A Delsarte–Yudin test of an eigenspace embedding of the folded 8-cube as a ground state of 1/(r² + 2) on S⁶⁹

N = 128 classical particles lie on the unit sphere in ℝ⁷⁰, and r is the chord between two. The energy E sums 1/(r² + 2) over all 8128 pairs, and E₀ is its minimum. The candidate is the vertices of the folded 8-cube, which is distance-regular with intersection array {8, 7, 6, 5; 1, 2, 3, 8}, projected on the eigenspace 0 of its adjacency matrix and normalized.

Bounds are rounded outwards (lower ones down, upper ones up). Unlike other decimals, differences from a bound (also as percentages) use its printed value.

A vertex has 8, 28, 56, 35 others at graph distances 1, 2, 3, 4. The eigenvalue equation for the inner products t_i at distance i reads 8t₁ = 0, 1 + 7t₂ = 0, 2t₁ + 6t₃ = 0, 3t₂ + 5t₄ = 0, so they are 0, −1/7, 0, 3/35. Their squares sum to 64/35 over all vertices, which confirms the dimension 128/(64/35) = 70.

With t = x·y = 1 − r²/2, a pair has f(t) = 1/(4 − 2t). The zonal polynomials of S⁶⁹ are P₁ = t, P₂ = (70t² − 1)/69, P₃ = (24t³ − t)/23, P₄ = (1776t⁴ − 144t² + 1)/1633, P₅ = (5624t⁵ − 740t³ + 15t)/4899, … Decimals are calculated from unrounded values, and then rounded.
t | partners n | f | P₂ | P₃ | P₄ | P₅
−1/7 | 28 | 7/30 | 1/161 | 25/7889 | −2879/3920833 | −6.5329×10⁻⁵
0 | 64 | 1/4 | −1/69 | 0 | 1/1633 | 0
3/35 | 35 | 35/134 | −17/2415 | −3027/986125 | 2.3212×10⁻⁵ | 0.00017263
So E/N = ½ Σ n f = 63667/4020. The candidate's structure factors S_k = 1 + Σ n P_k are S₁ = 0, S₂ = 0, S₃ = 27648/28175, S₄ = 1.0194, S₅ = 1.0042, so it's a 2-design. Any configuration's S_k are sums of squares, and for h = Σ c_k P_k,
2E/N = 128c₀ − h(1) + Σ n (f − h) + Σ_(k≥1) c_k S_k.
A bound needs h ≤ f and c₁, c₂, … ≥ 0.

Interpolating f at its own −1/7, −1/7, 0, 0, 3/35, 3/35 gives Newton coefficients 7/30, 49/450, 49/900, 49/1800, 343/24120, 2401/323208, and h = 0.2509022 + 0.1263232 P₁ + 0.062861885 P₂ + 0.030889358 P₃ + 0.014441655 P₄ + 0.0064710117 P₅. It proves E₀/N ≥ 15.81179, and misses the candidate by (c₃S₃ + c₄S₄ + c₅S₅)/2 ≈ 0.0258.

In an ideal 2-design, the 127 partners would have Σt = −1, Σt² = 29/35. Radau quadrature puts them at −1 and the root of 735t + 1, that is at −1, −0.0014, with weights 0.83, 126.17. Let h touch f nearby. The divided differences of f at −1, 0, 0 are
order 0: 1/6, 1/4, 1/4
order 1: 1/12, 1/8
order 2: 1/24
Newton's products expand as
t + 1 = 1 + P₁
(t + 1)t = 1/70 + P₁ + (69/70) P₂
So h = 421/1680 + (1/8) P₁ + (23/560) P₂. The slack f − h = (1/24)(t + 1)t²/(2 − t) is nonnegative on [−1, 1). Hence E₀/N ≥ (128c₀ − h(1))/2 = (128 × 421/1680 − 5/12)/2, and
15.82976 ≤ E₀/N ≤ 15.83757.

These bounds differ by 0.00781, which is 8.2% of the 0.0947 saved over random positions. Of the slack, 61.0% comes from t = −1/7 and 39.0% from t = 3/35.

Lower degrees give 15.812 (degree 1, contacts at −0.008).